Free energy of the spin-½ anisotropic XY ferromagnet in a field on the edge-decorated diamond lattice with two types of bond at T = 5

The infinite edge-decorated diamond lattice has sites A to F in each cell (x,y,z). With a bare letter meaning cell 0, the bonds of type 1 are the translates of A–B, B–C, B–D and B–E(−1,0,0); those of type 2 are the translates of A–F(0,0,−1), C–F(0,−1,0), D–F and E–F. Each site has Pauli matrices X, Y, Z, and H is the sum of −2 XᵢXⱼ − YᵢYⱼ over bonds of type 1, −XᵢXⱼ − (1/2) YᵢYⱼ over bonds of type 2 and −2 Zᵢ over sites. Bound f = −T ln tr e^(−H/T) per site.

Bounds are rounded outwards (lower ones down, upper ones up). Gaps and their scale Δ come from the printed numbers, and Δ is rounded up.

Cover the lattice with copies of a tile of N sites. The product of their Gibbs states gives Nf ≤ −T ln tr e^(−H_tile/T) + ⟨cut bonds⟩ (Gibbs–Bogoliubov). For a lower bound, put bonds related by H's symmetries in one class, and divide each coupling in the tile by the share of its class that the tiles keep. H is then the mean of that tiling's symmetric images, and as f is concave in H, Nf is at least the scaled tile's free energy.

The tile 1 = E(−1,0,0), 2 = A, 3 = B, 4 = C, 5 = D, 6 = F has the trace e^(2.88) + e^(2.69) + e^(2.22) + e^(2.01) + e^(2.00) + … ≈ 146.03, and the cut bonds average zero, so f ≤ −4.1531. Scaling 5–6 by 4 makes the trace e^(3.25) + e^(3.24) + 2e^(2.53) + e^(2.43) + 2e^(2.23) + … ≈ 197.4, so f ≥ −4.4044.

Now order the sites by z, then y, then x, then letter. Give each a shield, a few earlier sites, and let h be its bonds to earlier sites plus its field. By strong subadditivity, f is at least the mean over sites of ⟨h⟩ − T[S(site and shield) − S(shield)]. Each term alone is at least −T ln λmax(R), where R is e^(−h/T) traced over the site.
A has the earlier neighbour F(0,0,−1), and R has eigenvalues 2.208, 2.219. Its shield then grows by E(−1,0,0), F(0,−1,0), F(1,−1,0).
B has the earlier neighbours A, E(−1,0,0), and R has eigenvalues 2.162, 2.334, 2.868, 3.039. Its shield then grows by F(0,−1,0), F(1,−1,0).
C has the earlier neighbours B, F(0,−1,0), and R has eigenvalues 2.214, 2.298, 2.560, 2.644.
D has the earlier neighbour B, and R has eigenvalues 2.351, 2.395. Its shield then grows by F(1,−1,0), F(0,1,−1), F(1,0,−1).
E has no earlier neighbour, and R = 2.162. Its shield then grows by D, F(1,−1,0), F(1,0,−1), F(0,1,−1).
F has the earlier neighbours E, D, and R has eigenvalues 2.162, 2.203, 2.330, 2.371. Its shield then grows by F(0,1,−1), F(−1,0,0).
So −(5/6) ln(2.219 × 3.039 × 2.644 × 2.395 × 2.162 × 2.371) gives f ≥ −4.50. The Markov entropy decomposition instead minimizes that mean over density matrices that agree wherever their images under H's symmetries overlap, with shields grown to k sites. Its gap to the best tiling's f ≤ −4.1531 is given relative to Δ = 0.749, the most that the best lower bound lets f lie below −T ln 2.
k | unknown averages | f ≥ | gap/Δ | time
1 | 35 | −4.2939 | 19% | 0.2 s
2 | 65 | −4.2329 | 11% | 0.2 s
3 | 213 | −4.2144 | 8.2% | 0.5 s
4 | 1021 | −4.2144 | 8.2% | 3 s

These are some uncertified averages in the density matrices that attain those bounds, with a dash where none of them holds the sites.
average | k = 1 | k = 2 | k = 4
⟨XX⟩ on A, B | 0.430 | 0.346 | 0.344
⟨YY⟩ on A, B | 0.159 | 0.162 | 0.164
⟨XX⟩ on A, F(0,0,−1) | 0.228 | 0.224 | 0.176
⟨YY⟩ on A, F(0,0,−1) | 0.087 | 0.089 | 0.081
⟨Z⟩ on A | 0.337 | 0.345 | 0.346
⟨Z⟩ on B | 0.270 | 0.278 | 0.280
⟨Z⟩ on F | 0.346 | 0.346 | 0.352
⟨XX⟩ on A, E(−1,0,0) | 0.765 | 0.128 | 0.126
⟨XX⟩ on F(0,0,−1), E(−1,0,0) | – | 0.032 | 0.024

For comparison, the high-temperature series −T ln 2 − (49/12)T⁻¹ + (3385/288)T⁻³ is no bound. It is set beside the bounds on f here.
T | k = 3 ≥ | tiles ≤ | series
20 | −14.066 | −14.050 | −14.066
10 | −7.331 | −7.298 | −7.328
5 | −4.215 | −4.153 | −4.188
5/2 | −2.996 | −2.883 | −2.614
5/4 | −2.677 | −2.504 | 1.885